Classical Heisenberg spins on the bcc lattice, with J₁, J₂, J₃ and J₆

The infinite bcc lattice consists of the integer points (x, y, z) with all three coordinates even or all odd, with metric R² = x² + y² + z². Each site has a classical unit vector S in three dimensions, and H = Σ J Sᵢ·Sⱼ, counting each pair once, with couplings labelled by symmetry class.

class | R² | example | pairs per site
1 | 3 | (0,0,0) to (1,1,1) | 4
2 | 4 | (0,0,0) to (2,0,0) | 3
3 | 8 | (0,0,0) to (2,2,0) | 6
6 | 16 | (0,0,0) to (4,0,0) | 3

Bound the ground-state energy per site, E₀, for (J₁, J₂, J₃, J₆) = (5, 4, −2, 1), (3, −1, 1, 1), (−4, −1, 1, −1) and (−10, 6, 2, 1).

Decimal bounds are rounded outwards (lower ones down, upper ones up). Gaps come from the printed bounds.

The Luttinger–Tisza method relaxes |S| = 1 on every site to ⟨|S|²⟩ = 1 on average. The energy is then a quadratic form in Fourier modes, so E₀ ≥ min λ(k), where λ is Λ = ½ Σ J e^(ik·r), summed over the separations r. Here k·r = ux + vy + wz.
Λ = 4J₁ cos u cos v cos w + J₂(cos 2u + cos 2v + cos 2w) + 2J₃(cos 2u cos 2v + cos 2u cos 2w + cos 2v cos 2w) + J₆(cos 4u + cos 4v + cos 4w)

Symmetric points of the zone give:
k₁ = (0°, 0°, 0°): 4J₁ + 3J₂ + 6J₃ + 3J₆
k₂ = (180°, 0°, 0°): 3J₂ + 6J₃ + 3J₆ − 4J₁
k₃ = (90°, 90°, 0°): 3J₆ − J₂ − 2J₃
k₄ = (90°, 90°, 90°): 6J₃ + 3J₆ − 3J₂

For (5, 4, −2, 1), in terms of each class's mean C = ⟨Sᵢ·Sⱼ⟩, the energy per site is E = 20C₁ + 12C₂ − 12C₃ + 3C₆ ≥ −47. A squared sum of the spins a, b, c, … of a cluster is never negative, and averaging it over the cluster's symmetry images constrains these means. Brackets give the classes of its pairs. Elaborate squares can do better than simple ones, but are listed only where they match the best bound from λ.
On the right triangle a (−2,0,0), b (2,0,0), c (0,2,0) [ac, bc in class 3; ab in 6], ⟨|2c − a − b|²⟩ = 6 − 8C₃ + 2C₆, so L₁ = 3 − 4C₃ + C₆ ≥ 0.
On the tetrahedron a (0,0,0), b (2,0,0), c (1,−1,1), d (1,1,1) [ac, ad, bc, bd in 1; ab, cd in 2], ⟨|a + b + c + d|²⟩ = 4 + 8C₁ + 4C₂, so L₂ = 1 + 2C₁ + C₂ ≥ 0. So E + 21 = 3L₁ + 10L₂ + 2(1 + C₂) ≥ 0.
In floating point, λ = 23, −17, 3, −21 at the symmetric points. The least found is −21, at k₄.
Coplanar spins at azimuth k·r on the site at r, with k = (90°, 90°, 90°), all at polar angle 90° (as whenever none is given), have C = (0, −1, 1, 1) and E = −21. So E₀ = −21. Relative to the size of the upper bound, the gaps were 124% (bonds) and 0 (squares). The lower bound used only ⟨|S|²⟩ = 1, so it holds for every mode. The uniform mode has eigenvalue 23, so at magnetization M, E ≥ −21 + 44M², and a field h ≥ 88, which adds −hM, saturates the spins.

For (3, −1, 1, 1), E = 12C₁ − 3C₂ + 6C₃ + 3C₆ ≥ −24.
On (−2,0,0), (0,0,0), (2,0,0) [ab, bc in 2; ac in 6], L₃ = ⟨|a − b + c|²⟩ = 3 − 4C₂ + 2C₆ ≥ 0.
On the centred tetrahedron a (0,0,0), b (2,2,0), c (1,1,1), d (2,0,2), e (0,2,2) [ac, bc, cd, ce in 1; ab, ad, ae, bd, be, de in 3], ⟨|a + b + 2c + d + e|²⟩ = 8 + 16C₁ + 12C₃, so L₄ = 2 + 4C₁ + 3C₃ ≥ 0.
On the square a (0,−2,0), b (−2,0,0), c (2,0,0), d (0,2,0) [ab, ac, bd, cd in 3; ad, bc in 6], ⟨|a − b − c + d|²⟩ = 4 − 8C₃ + 4C₆, so L₅ = 1 − 2C₃ + C₆ ≥ 0. So E + 39/4 = (3/4)L₃ + 3L₄ + (3/2)L₅ ≥ 0.
Here λ = 18, −6, 2, 12 at the symmetric points. A numerical search suggests the line k = (180° − q, q, q). Along it, with t = cos q, λ = 48t⁴ − 12t³ − 54t² + 12, which is least at t = 0.8496. The least found is −9.3282, at k = (148.2°, 31.8°, 31.8°). A grid of N steps along each reciprocal period misses at most B(2π/N)²/8, where B sums bounds on Λ's second derivatives in those phases. With B = 72, the grids N = 8, 64, 8192 (refined only where needed, in interval arithmetic) have the least λ = −8.6569, −9.3182, −9.3282, and so prove E₀ ≥ −14.3, −9.405, −9.3283, in 0.2 s.
Coplanar spins with k = (148.2°, 31.8°, 31.8°) have C = (−0.6139, 0.4446, 0.1977, −0.6046) and E ≤ −9.3282. So −9.3283 ≤ E₀ ≤ −9.3282. The gaps were 157% (bonds), 4.5% (squares) and 0.0011% (Luttinger–Tisza, all from the grid and rounding).

For (−4, −1, 1, −1), E = −16C₁ − 3C₂ + 6C₃ − 3C₆ ≥ −28.
On the square a (0,0,0), b (2,0,0), c (0,2,0), d (2,2,0) [ab, ac, bd, cd in 2; ad, bc in 3], ⟨|a − b − c + d|²⟩ = 4 − 8C₂ + 4C₃, so L₆ = 1 − 2C₂ + C₃ ≥ 0.
On the rhombus a (1,−1,−1), b (0,0,0), c (2,0,0), d (1,1,1) [ab, ac, bd, cd in 1; bc in 2; ad in 3], ⟨|a − b − c + d|²⟩ = 4 − 8C₁ + 2C₂ + 2C₃, so L₇ = 2 − 4C₁ + C₂ + C₃ ≥ 0. So E + 16 = 3L₆ + 3L₇ + 4(1 − C₁) + 3(1 − C₆) ≥ 0.
Here λ = −16, 16, −4, 6 at the symmetric points. The least found is −16, at k₁.
Collinear spins with k = (0°, 0°, 0°) have C = (1, 1, 1, 1) and E = −16. So E₀ = −16. The gaps were 75% (bonds) and 0 (squares).

For (−10, 6, 2, 1), E = −40C₁ + 18C₂ + 12C₃ + 3C₆ ≥ −73.
On the octahedron a (1,1,−1), b (0,0,0), c (2,0,0), d (0,2,0), e (2,2,0), f (1,1,1) [ab, ac, ad, ae, bf, cf, df, ef in 1; af, bc, bd, ce, de in 2; be, cd in 3], ⟨|b + c + d + e − a − f|²⟩ = 6 − 16C₁ + 10C₂ + 4C₃, so L₈ = 3 − 8C₁ + 5C₂ + 2C₃ ≥ 0.
On the sites of L₄, ⟨|a + b − 2c + d + e|²⟩ = 8 − 16C₁ + 12C₃, so L₉ = 2 − 4C₁ + 3C₃ ≥ 0.
On the centred square a (0,−2,0), b (−2,0,0), c (0,0,0), d (2,0,0), e (0,2,0) [ac, bc, cd, ce in 2; ab, ad, be, de in 3; ae, bd in 6], L₁₀ = ⟨|a + b − c + d + e|²⟩ = 5 − 8C₂ + 8C₃ + 4C₆ ≥ 0. So E + 77/4 = 2L₅ + 4L₈ + 2L₉ + (1/4)L₁₀ ≥ 0.
Here λ = −7, 73, −7, −3 at the symmetric points. A numerical search suggests the line k = (q, q, q). Along it, with t = cos q, λ = 72t⁴ − 40t³ − 36t² − 3, which is least at t = 3/4. The least found is −17.3438, at k = (41.4°, 41.4°, 41.4°). With B = 168, the grids N = 8, 64, 8192 have the least λ = −17.1421, −17.3229, −17.3437, and so prove E₀ ≥ −30.1, −17.53, −17.3438, in 0.3 s.
Coplanar spins with k = (41.4°, 41.4°, 41.4°) have C = (0.422062, 0.125333, 0.015708, −0.968583) and E ≤ −17.3437. So −17.3438 ≤ E₀ ≤ −17.3437. The gaps were 321% (bonds), 11% (squares) and 0.00058% (Luttinger–Tisza, all from the grid and rounding).